Is there a gap in a chain of 4 species with biased exchange?

Each site of an infinite chain has the states |0⟩, |1⟩, |2⟩, |3⟩, and H = Σhᵢ, where hᵢ acts on 2 consecutive sites as 2P₁ + P₂ + 2P₃ + 3P₄ + P₅ + P₆, with orthogonal projectors on
P₁: |01⟩ − 2|10⟩
P₂: |02⟩ − 2|20⟩
P₃: 2|03⟩ − 3|30⟩
P₄: |12⟩ − 4|21⟩
P₅: |13⟩ − 3|31⟩
P₆: 3|23⟩ − |32⟩
Bound Δ, the infimum of the positive spectrum over all finite defects and domain walls between zero-energy states.

All bounds are rounded outwards (lower ones down, upper ones up). The percentage after “at least” comes from the printed bounds, and is rounded down.

The moves conserve the counts N(1), N(2) and N(3). Up to period 3, the repeating patterns on which no term acts are 0, 1, 2 and 3.

Upper bounds. H maps a finite defect in such patterns only to other shapes and positions of it, and any positive level among these is at least Δ (z is the Bloch phase per step, tried at ±1). A search of hundreds of defects for low levels gave these examples:
- …000 1 000… only hops, in steps of 1. On it 5H = 10 − 4z − 4z⁻¹. At z = 1 this is 2/5.
- …000 2 000… only hops, in steps of 1. On it 5H = 5 − 2z − 2z⁻¹. At z = 1 this is 1/5.
- …000 3 000… only hops, in steps of 1. On it 13H = 26 − 12z − 12z⁻¹. At z = 1 this is 2/13.

On 3 sites, h₁+h₂ splits the strings on which it acts into connected classes. Those with the lowest nonzero levels are:
002 020 200 (and 1 more with this spectrum): [[1,−2,0], [−2,5,−2], [0,−2,4]]/5, eigenvalues 0, 3/5, 7/5
012 021 102 120 201 210: [[49,−60,−68,0,0,0], [−60,257,0,0,−34,0], [−68,0,153,−34,0,0], [0,0,−34,83,0,−60], [0,−34,0,0,102,−68], [0,0,0,−60,−68,376]]/85, eigenvalues 0, 0.730, 1.01, 2.22, 3.30, …
013 031 103 130 301 310: [[65,−39,−104,0,0,0], [−39,197,0,0,−120,0], [−104,0,288,−120,0,0], [0,0,−120,193,0,−39], [0,−120,0,0,232,−104], [0,0,0,−39,−104,325]]/130, eigenvalues 0, 0.624, 1.03, 2.10, 2.96, …
023 032 203 230 302 320: [[143,−39,−52,0,0,0], [−39,93,0,0,−120,0], [−52,0,184,−120,0,0], [0,0,−120,297,0,−39], [0,−120,0,0,206,−52], [0,0,0,−39,−52,117]]/130, eigenvalues 0, 0.616, 0.796, 1.39, 2.26, …
113 131 311 (and 3 more with this spectrum): [[1,−3,0], [−3,10,−3], [0,−3,9]]/10, eigenvalues 0, 7/10, 13/10
123 132 213 231 312 321: [[183,−51,−120,0,0,0], [−51,34,0,0,−51,0], [−120,0,497,−51,0,0], [0,0,−51,306,0,−51], [0,−51,0,0,183,−120], [0,0,0,−51,−120,497]]/170, characteristic polynomial x(1700x² − 6800x + 4503)(1700x³ − 10200x² + 18103x − 9618), eigenvalues 0, 0.838, 1.01, 1.72, 3.16, …

Lower bounds. Let εₘ be the least nonzero level of m consecutive terms with open ends. Terms more than 1 apart commute, so their products are ≥ 0, and ‖h‖ ≤ 3. Squaring the block and adding its translates, as Knabe did, then gives Δ ≥ (mεₘ − 3)/(m − 1), which no length below makes positive. A semidefinite program also finds a γ for which H² − γH splits into positive m-term pieces and positive distant products, so Δ ≥ γ.
m | largest matrix | εₘ ≥ | in the class of | unknowns in the program | γ | seconds
2 | 6 | 3/5 | 002 | 6 | 0.153846 | 0.06
3 | 24 | 0.4343 | 0002 | – | not run | 0.04
4 | 60 | 0.3527 | 00002 | – | not run | 0.08
5 | 180 | 0.3071 | 000002 | – | not run | 0.3

A short certificate, checked exactly, is M = {h₁,h₂} + ΣᵢΣ_P aᵢ(P) g(P) Pᵢ ≥ 0, where h = Σg(P) P:
projector | g | a₁, a₂ | g − Σa
P₁ | 2 | 4/3, 20/39 | 2/13
P₂, P₆ | 1 | 1/2, 9/26 | 2/13
P₃ | 2 | 12/13, 12/13 | 2/13
P₄ | 3 | 3/2, 35/26 | 2/13
P₅ | 1 | 1/4, 31/52 | 2/13
The anticommutators have total weight 1 at distance 1, as in H², and farther terms commute and have products ≥ 0. So the translates of M add up to at most H² − (2/13)H, and Δ ≥ 2/13. On each class of connected states on which a term acts, M is
001 010 100 (and 1 more with this spectrum): [[200,−712,624], [−712,2568,−2288], [624,−2288,2080]]/975, eigenvalues 0, 0.0297, 4.94
002 020 200 (and 1 more with this spectrum): [[45,−142,104], [−142,453,−338], [104,−338,260]]/650, characteristic polynomial x(32500x² − 37900x + 357), eigenvalues 0, 0.00950, 1.16
003 030 300 (and 1 more with this spectrum): [[96,−240,144], [−240,600,−360], [144,−360,216]]/169, eigenvalues 0 (×2), 912/169
012 021 102 120 201 210: eigenvalues 0, 0.0456, 0.0544, 3.33, 6.02, …
013 031 103 130 301 310: eigenvalues 0, 0.00631, 0.100, 2.50, 5.81, …
023 032 203 230 302 320: eigenvalues 0, 0.0174, 0.0265, 1.13, 2.86, …
112 121 211 (and 1 more with this spectrum): eigenvalues 0, 1.64, 7.90
113 131 311 (and 1 more with this spectrum): [[155,−543,234], [−543,1928,−897], [234,−897,585]]/2600, eigenvalues 0, 0.0553, 0.971
123 132 213 231 312 321: eigenvalues 0, 0.0781, 0.249, 1.81, 5.16, …
223 232 322 (and 1 more with this spectrum): [[405,−486,117], [−486,864,−234], [117,−234,65]]/1300, characteristic polynomial x(32500x² − 33350x + 2457), eigenvalues 0, 0.0799, 0.946

The certificate meets the last defect's level, so Δ = 2/13 exactly. The level ε₅ exceeds Δ by at least 99%.